One electron on the bare nuclei of C₃H₅NO₂ (SMILES C/C=C/[N+](=O)[O-])

The 11 nuclei of C₃H₅NO₂ are fixed by this idealized Z-matrix, in bohr and degrees:
C1
C2 C1 2.8
C3 C2 2.55 C1 123
N4 C3 2.75 C2 120 C1 180
O5 N4 2.35 C3 119 C2 0
O6 N4 2.35 C3 116 C2 180
H7 C1 2.05 C2 110 C3 −120
H8 C1 2.05 C2 112 C3 0
H9 C1 2.05 C2 110 C3 120
H10 C2 2.05 C1 116 H7 60
H11 C3 2.05 C2 128 C1 0
One nonrelativistic electron in ℝ³ has H = −½Δ − Σ Zᵢ/rᵢ in atomic units. We enclose the deepest levels of this ion, C₃H₅NO₂⁴⁵⁺.

Bounds are rounded outwards (lower ones down, upper ones up). Percentages come from the printed numbers.

Near a nucleus Z, the other 10 attract by Φ + U₁ + U₂ + …, where the multipole Uₗ has the angular mean square (Mₗrˡ)²/(2l+1), so M₁ is the field. Its 1s level should be near e = −Z²/2 − Φ. Distances are shown rounded, but all sums use them unrounded.
N4: Φ = 6/7.22 + 6/4.59 + 6/2.75 + 2×8/2.35 + 2×1/8.36 + 1/7.70 + 1/5.02 + 1/3.999 ≈ 11.947, so e ≈ −36.447. The fields, 1.4 from O5, 1.4 from O6, 0.79 from C3, 0.28 from C2 and 6 more, combine to M₁ = 0.167; M₂ = 0.872 and M₃ = 0.501.
O5: Φ = 6/7.97 + 6/5.17 + 6/4.40 + 7/2.35 + 8/4.17 + 2×1/8.87 + 1/8.96 + 1/4.60 + 1/6.11 ≈ 8.894, so e ≈ −40.894. The fields, 1.3 from N4, 0.46 from O6, 0.31 from C3, 0.22 from C2 and 6 more, combine to M₁ = 2.15; M₂ = 0.647 and M₃ = 0.241.
O6: Φ = 6/9.03 + 6/6.65 + 6/4.33 + 7/2.35 + 8/4.17 + 2×1/10.2 + 1/9.10 + 1/7.34 + 1/4.55 ≈ 8.511, so e ≈ −40.511. The fields, 1.3 from N4, 0.46 from O5, 0.32 from C3, 0.14 from C2 and 6 more, combine to M₁ = 2.19; M₂ = 0.676 and M₃ = 0.245.

Cutting space into disjoint balls and their exterior, with Neumann conditions, lowers every level. For a nucleus alone in a ball of radius d, the slopes of hydrogen's regular s and p solutions at Zd give floors, in units of Z²: O (d = 0.7) has its first two levels above −0.503×64 and −0.181×64; N (d = 0.8) has its first two levels above −0.503×49 and −0.181×49; C (d = 0.7) has no level under −0.522×36; H (d = 0.6) has no level under −2.557. In C3's ball the others attract by at most Σ Z/(distance − 0.7) ≈ 6/4.003 + 6/1.85 + 7/2.05 + 8/3.70 + 8/3.63 + 2×1/5.33 + 1/4.26 + 1/3.31 + 1/1.35, which rounds up to 14.2. The exterior's potential is harmonic, so it is lowest on some ball's surface. For each ball, here are that attraction, the floors under its first two levels, and the floor under the potential on its surface.
ball | others | first | second | surface
C1 | 10.3 | −29.1 | – | −18.9
C2 | 13.0 | −31.8 | – | −21.6
C3 | 14.2 | −33.0 | – | −22.8
N4 | 16.9 | −41.6 | −25.8 | −25.7
O5 | 11.2 | −43.4 | −22.8 | −22.7
O6 | 10.7 | −42.9 | −22.3 | −22.2
H11 (the worst H) | 13.4 | −16.0 | – | −15.1
So at most 3 levels lie under ρ = −33, set by C3's first level, and the ground energy is at least −43.4, against −1058 for the united atom. The balls tried give no ρ a full hartree above the 1s levels of C, so those aren't enclosed.

With that count, Temple's lower bound lies about σ²/(−33 − e) under the energy of a trial function with variance σ². A plain 1s has σ² ≈ M₁²/Z² + 9M₂²/2Z⁴ + 45M₃²/Z⁶. The factor 1 + Σ Uₗ(1/(lZ²) + r/((l+1)Z)), over l ≤ L, cancels those multipoles and gains about 9M₁²/4Z⁴ + 15M₂²/2Z⁶ + 525M₃²/8Z⁸.
N4: σ² ≈ 0.167²/49 + 0.872²/534 + 0.501²/2614 ≈ 0.0021, and with every remainder bounded it is at most 0.0022, costing 0.0022/3.45 = 0.00064. Polarizing gains 2.6×10⁻⁵ + 4.8×10⁻⁵ + 2.9×10⁻⁶, and leaves σ² ≤ 0.0016, 0.00012, 5.8×10⁻⁶ for L = 1, 2, 3.
O5: σ² ≈ 2.15²/64 + 0.647²/910 + 0.241²/5825 ≈ 0.073, and with every remainder bounded it is at most 0.073, costing 0.073/7.89 = 0.0093. Polarizing gains 0.0025 + 1.2×10⁻⁵ + 2.3×10⁻⁷, and leaves σ² ≤ 0.00072, 6.8×10⁻⁵, 5.3×10⁻⁵ for L = 1, 2, 3.
O6: σ² ≈ 2.19²/64 + 0.676²/910 + 0.245²/5825 ≈ 0.075, and with every remainder bounded it is at most 0.076, costing 0.076/7.51 = 0.010. Polarizing gains 0.0026 + 1.3×10⁻⁵ + 2.3×10⁻⁷, and leaves σ² ≤ 0.00079, 7.3×10⁻⁵, 5.7×10⁻⁵ for L = 1, 2, 3.

Lehmann's method treats the 3 functions together: if (H−λ)(H−ρ) is negative on the span of m of them, m levels lie between λ and ρ. Terms between sites are bounded by Cauchy–Schwarz. This and Ritz's upper bounds take 0.3 s of interval arithmetic. The table has each level's enclosure without polarization, its widths before rounding as L grows, and the best enclosure.
level | near | L=0 | widths at L=1, 2, 3 | best | width/Φ
1 | O5 | [−40.9035, −40.8942] | 9×10⁻⁵, 8×10⁻⁶, 6×10⁻⁶ | [−40.896782, −40.896775] | 8×10⁻⁵%
2 | O6 | [−40.521, −40.510] | 0.0001, 9×10⁻⁶, 7×10⁻⁶ | [−40.513457, −40.513449] | 9×10⁻⁵%
3 | N4 | [−36.44774, −36.44710] | 0.0005, 3×10⁻⁵, 2×10⁻⁶ | [−36.447189, −36.447186] | 3×10⁻⁵%

The O levels spread over at least 0.383, from O5 up to O6. To more digits O6's e is in [−40.5107834, −40.5107833], so level 2 lies between 0.00266 and 0.00268 below it. The balls' −43.4 was 6.1% too low.